A ground-state bootstrap for a spin-½ chain with XYY and XZ terms

Each site n ∈ ℤ has a spin ½, with Pauli matrices Xₙ, Yₙ, Zₙ, and

H = Σₙ [XₙYₙ₊₁Yₙ₊₂ − 2 XₙZₙ₊₁].

Without a trial state, bound ⟨Xₙ⟩ and the energy per site, e, in every translation-invariant ground state.

Bounds are rounded outwards (lower ones down, upper ones up). Widths and percentages come from the printed bounds.

A ground state is stationary and no local operator A can lower its energy, so ⟨[H, A]⟩ = 0 and ⟨A†[H, A]⟩ ≥ 0. Here

[H, Xₙ] = 2i(−2Xₙ₋₁Yₙ − Xₙ₋₂Yₙ₋₁Zₙ − Xₙ₋₁ZₙYₙ₊₁),
[H, Yₙ] = 2i(2Xₙ₋₁Xₙ − 2ZₙZₙ₊₁ + ZₙYₙ₊₁Yₙ₊₂),
[H, Zₙ] = 2i(2YₙZₙ₊₁ + Xₙ₋₂Yₙ₋₁Xₙ + Xₙ₋₁XₙYₙ₊₁ − YₙYₙ₊₁Yₙ₊₂).

A semidefinite program over locally translation-invariant density matrices on four spins gives only ⟨Xₙ⟩ ≥ −1. Each line adds one equation, or the real part of one inequality, rescaled and with its strings translated to the origin. It was picked for its gain and brevity, from up to 12 violated ones tried at that step. Its value at the previous optimum and the program's new bound follow.
- A = Y₁: ⟨2X₁X₂ − 2Z₁Z₂ + Z₁Y₂Y₃⟩ = 0 (was 2.00), and now ⟨Xₙ⟩ ≥ −0.721.
- A = X₂ − 2iY₂ − X₁X₂: ⟨4X₁ − 2Z₁ + 11X₁Z₂ + Y₁Y₂ − 4X₁Y₂Y₃⟩ ≥ 4 (was −8.83), and now ⟨Xₙ⟩ ≥ −0.715.
- A = Y₁X₂: ⟨X₁Z₃ − 2X₁X₂X₃⟩ = 0 (was 1.26), and now ⟨Xₙ⟩ ≥ −0.627.
- A = Y₁X₃: ⟨2Y₁X₂Y₃ + 2Z₁Z₂X₃ − 2X₁X₂X₄ + Y₁X₂Z₃Y₄⟩ = 0 (was −1.13), and now ⟨Xₙ⟩ ≥ −0.618.

Starting afresh from ⟨Xₙ⟩ ≤ 1:
- A = Y₁: ⟨2X₁X₂ − 2Z₁Z₂ + Z₁Y₂Y₃⟩ = 0 (was 2.00), and now ⟨Xₙ⟩ ≤ 0.721.
- A = X₁ + Z₁ + Z₁X₂: ⟨2X₁X₂ − 4X₁Z₂ + 2Z₁Z₂ − X₁Z₃ + 2X₁X₂X₃ + 6X₁Y₂Y₃ − Z₁Y₂Y₃ + 2X₁Y₂Y₃X₄⟩ ≤ 0 (was 1.24), and now ⟨Xₙ⟩ ≤ 0.709.
- A = 2X₁ + 2iY₁ − iZ₁Y₂: ⟨8X₁ − 12X₁Z₂ + 6X₁Y₂Y₃ + 2X₁Z₂Z₃ − 2X₁Y₂Y₄ + X₁Y₂Z₃Y₄ − X₁Z₂Y₃Y₄⟩ ≤ 0 (was 0.62), and now ⟨Xₙ⟩ ≤ 0.695.
- A = Y₁X₂: ⟨X₁Z₃ − 2X₁X₂X₃⟩ = 0 (was −0.27), and now ⟨Xₙ⟩ ≤ 0.687.

Starting afresh from e ≤ 1.634:
- A = Y₁ − 2iZ₁ − 2Y₁Z₂: ⟨8X₁ − 8Z₁ − 36X₁Z₂ + 4Y₁Y₂ + 21X₁Y₂Y₃ − 8X₁Z₂X₃ + 8X₁Z₂Z₃⟩ ≤ −16 (was 42.05), and now e ≤ −0.144.
- A = 2Z₁ − Y₁Y₂ − 2iY₁Z₂: ⟨2X₁ − 4Z₁ + 17X₁Z₂ + 2Y₁Y₂ − 9X₁Y₂Y₃ + 2X₁Z₂Z₃ − X₁Y₂Z₃Y₄ − X₁Z₂Y₃Y₄⟩ ≥ 8 (was −1.79), and now e ≤ −0.749.
- A = 2Y₁ − Z₁Y₂ + 2iZ₁Z₂: ⟨2X₁ − 4Z₁ − 16X₁Z₂ + 2Y₁Y₂ + 6X₁Y₂Y₃ + 2X₁Z₂Z₃ + 2X₁Y₂Y₃X₄ + X₁Y₂Z₃Y₄ − X₁Z₂Y₃Y₄⟩ ≤ −8 (was −3.12), and now e ≤ −0.898.

The state may be averaged over complex conjugation and over the Pauli strings that commute with H, which settles many equations. With the remaining ones that fit the window (for single strings A within it), and the inequalities of all A on k adjacent spins, the bounds are as follows. Widths are those of e, relative to the estimate |e| ≈ 1.60407 from the trial state below.

spins | k | equations | ⟨Xₙ⟩ | e | width / |e| | time
3 | 1 | 2 | −0.647 to 0.700 | −1.933 to 0.001 | 121% | 0.05 s
4 | 2 | 8 | −0.570 to 0.609 | −1.630 to −1.020 | 38% | 0.09 s
5 | 3 | 32 | −0.509 to −0.113 | −1.625 to −1.488 | 8.5% | 2 s
6 | 3 | 129 | −0.507 to −0.297 | −1.606 to −1.544 | 3.9% | 32 s

A matrix-product state of bond dimension 32 has ⟨Xₙ⟩ = −0.4986 and proves e ≤ −1.60407. On five spins:

conditions | ⟨Xₙ⟩
equations only | −0.574 to 0.574
equations, k = 1 | −0.550 to 0.572
equations, k = 2 | −0.524 to 0.535
equations, k = 3 | −0.509 to −0.113
e ≤ −1.60407 only | −0.557 to −0.262
equations, k = 3, e ≤ −1.60407 | −0.505 to −0.347

The interval from commutators, of width 0.396, is 1.3 times wider than the one from the trial energy, of width 0.295. On five spins positivity alone gives e ≥ −1.625, and commutators add nothing to these digits. Without a trial state, the best bounds are −0.507 ≤ ⟨Xₙ⟩ ≤ −0.297 and −1.606 ≤ e ≤ −1.544. They come from the first table's row for six spins. The programs' certificates are not printed.